Weighted clusters for the spin-1/2 ring-exchange model on a modulated face-centred cubic lattice, J = (1, 0.4, 0.5), K = 0.5

Spins 1/2 sit on an infinite face-centred cubic lattice with a periodic pattern of couplings. Its 3D cell has four sites (A1 to A4), and A2(0,1,0) is A2 shifted by (0,1,0) cells. Each cell's 24 bonds form three symmetry classes:
class 1, J₁ = 1: A1–A2(0,1,0), A1–A3(0,1,0), A1–A4, A2–A3, A2–A4(0,−1,0), A3–A4(0,−1,0) (making tetrahedra)
class 2, J₂ = 0.4: A1–A2(0,0,−1), A1–A3(1,0,0), A1–A4(1,0,−1), A2–A3(1,0,1), A2–A4(1,0,0), A3–A4(0,0,−1) (making tetrahedra)
class 3, J₃ = 0.5: A1–A2, A1–A2(0,1,−1), A1–A3, A1–A3(1,1,0), A1–A4(1,0,0), A1–A4(0,0,−1), A2–A3(1,0,0), A2–A3(0,0,1), A2–A4, A2–A4(1,−1,0), A3–A4, A3–A4(0,−1,−1) (making a connected net)
H = Σ J Sᵢ·Sⱼ + K Σ R counts each bond once, with K = 0.5 and ħ = 1. Each cell has a term R on the rings A1–A2–A4–A3, A1–A2(0,1,−1)–A3(0,1,0)–A4(0,0,−1) and A1–A3(1,1,0)–A2(0,1,0)–A4(1,0,0). It is the cyclic permutation of the four spins plus its inverse. Bound the ground-state energy per site, e.

Bounds are rounded outwards (lower ones down, upper ones up). Gaps and percentages come from the printed numbers.

Let c₁, c₂, c₃ be the means of ⟨S·S⟩ over each class and r that of ⟨R⟩ over the rings. Then e = 1.5 c₁ + 0.6 c₂ + 1.5 c₃ + 0.375 r. One bond has S·S = −3/4, 1/4 at total spin 0, 1, with levels −0.75, 0.25 in class 1; −0.3, 0.1 in class 2; −0.375, 0.125 in class 3. R lies between −2 and 2. Term by term, e ≥ −(3/2) × 0.75 − (3/2) × 0.3 − 3 × 0.375 − (3/4) × 1 = −3.4500.

Any state bounds e from above. These repeat a unit along the given cell vectors, perhaps with commuting or disjoint gates on top, so that interval arithmetic can evaluate them on the infinite lattice.
optimized unit | repeated by | e ≤
16 unentangled spins | (1,0,0) (0,2,0) (0,0,2) | −0.425 + 10⁻⁶
one 16-site cluster | (1,1,1) (1,1,−1) (1,−1,1) | −0.6404
one 16-site cluster joined by four 4-site gates | (1,0,0) (0,2,0) (0,0,2) | −0.6796

For Anderson's cluster bound, spread one cell's total couplings, 6 for c₁, 2.4 for c₂, 6 for c₃ and 1.5 for r, over the matching terms in a cluster, to make an operator W. Averaged over its symmetry copies, ⟨W⟩ = 4e in the ground state, so e ≥ λ/4 for its lowest eigenvalue λ. The weights can be tuned, and other terms added with weights that cancel over equivalent places, since neither changes that average. These are six of 50 clusters tried with tuned weights, each the best trade-off of bound and simplicity in its size range, except V, picked as a weaker contrast:
I, A1 with six of its twelve neighbours: A1, A3, A4(0,0,−1), A4, A3(0,1,0), A2, A2(0,1,−1)
II, A1 with eight of its twelve neighbours: A1, A2(0,0,−1), A3, A4(0,0,−1), A4, A3(0,1,0), A2, A2(0,1,−1), A2(0,1,0)
III, A1 with ten of its twelve neighbours: A1, A2(0,0,−1), A3, A4(0,0,−1), A4, A3(0,1,0), A2, A2(0,1,−1), A2(0,1,0), A4(1,0,0), A3(1,1,0)
IV, A1 with its twelve neighbours: A1, A2(0,0,−1), A3(1,0,0), A4(1,0,−1), A4, A2(0,1,0), A3(0,1,0), A2, A3, A4(1,0,0), A4(0,0,−1), A2(0,1,−1), A3(1,1,0)
V, a class-1 triangle with ten of its 22 neighbours: A1, A4, A2(0,1,0), A3(0,1,0), A2, A1(0,0,1), A4(1,0,0), A3, A3(1,1,0), A3(0,1,1), A3(1,0,0), A3(0,0,1), A3(1,1,1)
VI, a class-1 bond with 14 of its 18 neighbours: A1, A2(0,1,0), A4, A3(0,1,0), A4(1,0,0), A3(1,1,0), A2(0,0,−1), A1(0,1,1), A2, A1(0,1,0), A1(0,0,1), A2(0,1,−1), A3, A4(0,1,0), A4(0,0,−1), A3(0,1,1)

The table has certified lower bounds on e, with the number of free weights in brackets. The gap is from a row's best bound to the best trial state's energy, relative to 0.7734, that state's depth below the infinite-temperature energy 0.09375.
cluster | sites | bonds by class | equal weights | tuned weights | added pair terms | added four-site terms | gap | seconds
I | 7 | 5+1+8 | −1.3302 | −1.2121 (5) | none free | −1.1686 (11) | 63% | 0.1
II | 9 | 8+2+10 | −1.2021 | −1.0162 (9) | −1.0138 (13) | −0.9696 (59) | 37% | 0.8
III | 11 | 9+4+14 | −1.0920 | −0.9205 (14) | −0.9165 (23) | not run | 31% | 0.9
IV | 13 | 9+9+18 | −1.1230 | −0.8726 (6) | −0.8711 (8) | −0.8540 (45) | 23% | 13
V | 13 | 9+6+18 | −1.1277 | −0.9306 (5) | −0.9217 (10) | −0.9034 (40) | 29% | 9
VI | 16 | 11+10+24 | −1.1978 | −0.8789 (13) | −0.8771 (26) | not run | 26% | 33
On IV, tuned weights close 56% of the gap from −1.1230, added pair terms 0.34% and added four-site terms 3.9%. The 13 sites of IV beat the 16 of VI by 0.0231.

Number the sites of IV from 1 to 13. Each row's terms share its weight evenly.
for | terms | equal weight | mean in a ground state of that W | tuned weight
c₁ | 1–5, 1–6, 1–7 | 2 | −0.234 | 4.58
c₁ | 5–6, 5–7, 6–7 | 2 | −0.201 | 2.08
c₁ | 8–9, 10–13, 11–12 | 2 | −0.569 | −0.66
c₂ | 1–2, 1–3, 1–4 | 0.8 | −0.004 | 1.82
c₂ | 2–3, 2–4, 3–4 | 0.8 | −0.204 | 0.34
c₂ | 8–10, 9–11, 12–13 | 0.8 | 0.012 | 0.24
c₃ | 1–8, 1–9, 1–10, 1–11, 1–12, 1–13 | 2 | −0.023 | 4.81
c₃ | 2–9, 2–11, 3–8, 3–10, 4–12, 4–13 | 2 | −0.243 | 0.63
c₃ | 5–8, 5–9, 6–10, 6–13, 7–11, 7–12 | 2 | −0.055 | 0.56
r | 1–8–5–9, 1–12–7–11, 1–13–6–10 | 1.5 | −1.123 | 1.5
Equal weights let c₁ be −0.569 on 8–9 but −0.201 on the equivalent 5–6. Tuning gives these two terms the weights −0.22 and 0.69, and both means become −0.169 in a mixture of the tuned W's lowest states. For total Sᶻ = 1/2, 3/2, 5/2, 7/2, 9/2, W's lowest levels are −3.4908, −3.4908, −3.4896, −3.4088, −3.2546, and no other sector goes below the least of them. With these rounded weights, interval Cholesky factorization proves W ≥ −3.4908, so e ≥ −0.8727. The table's −0.8726 comes from a separate certificate, with the weights tuned to seven decimals.

That optimum still tells apart operators that the lattice makes equivalent. Added terms equalize the set below, the best of up to four tried, using one of the two further free weights.
added terms | mean beforehand | weight
S·S on 2–8, 2–12, 3–9, 3–13, 4–10, 4–11 | 0.108 | 0.2
S·S on 5–10, 5–11, 6–8, 6–12, 7–9, 7–13 | 0.052 | −0.2
The ten earlier weights are now 4.554, 2.121, −0.675, 1.785, 0.351, 0.264, 4.826, 0.686, 0.488, 1.5. With this rounding, W ≥ −3.4848, so e ≥ −0.8712, a gain of 0.0015. The table's −0.8711 comes from a separate certificate, with all eight free weights tuned to seven decimals.

The best lower bound is the table's entry for IV with added four-site terms, whose certificate isn't printed. So −0.8540 ≤ e ≤ −0.6796, which is 0.2546 to 0.4290 below the unentangled state's −0.425. Diagonalizing 16 sites with periods (1,1,1) (1,1,−1) (1,−1,1) gives an uncertified −0.7644.
uncertified mean | optimum of cluster IV | best trial state | difference × coefficient in e
c₁ | −0.1772 | −0.1815 | −0.0065
c₂ | −0.0806 | −0.0419 | 0.0232
c₃ | −0.1042 | −0.0799 | 0.0365
r | −1.0229 | −0.6998 | 0.1212
The last column adds up to 0.1744, which is cluster IV's gap.

Retuning cluster IV, without added terms, at other values of K gives these bounds, beside its uncertified means:
K | e ≥ | c₁ | c₂ | c₃ | r
−0.1 | −0.5126 | −0.16 | −0.13 | −0.14 | −0.27
0.1 | −0.5928 | −0.20 | −0.12 | −0.11 | −0.74
0.3 | −0.7205 | −0.19 | −0.11 | −0.11 | −0.95
0.7 | −1.0416 | −0.14 | −0.09 | −0.10 | −1.18
0.9 | −1.2228 | −0.12 | −0.08 | −0.11 | −1.23
1.3 | −1.5984 | −0.10 | −0.08 | −0.11 | −1.27
Used as a trial state at another K, the original ground state has energy e + (0.75 r)(K − 0.5), which can't be below that row's bound. Since e ≤ −0.6796, K = 1.3 gives r ≥ (−1.5984 + 0.6796)/0.6 ≥ −1.532 and K = −0.1 gives r ≤ (−0.5126 + 0.6796)/(−0.45) ≤ −0.371.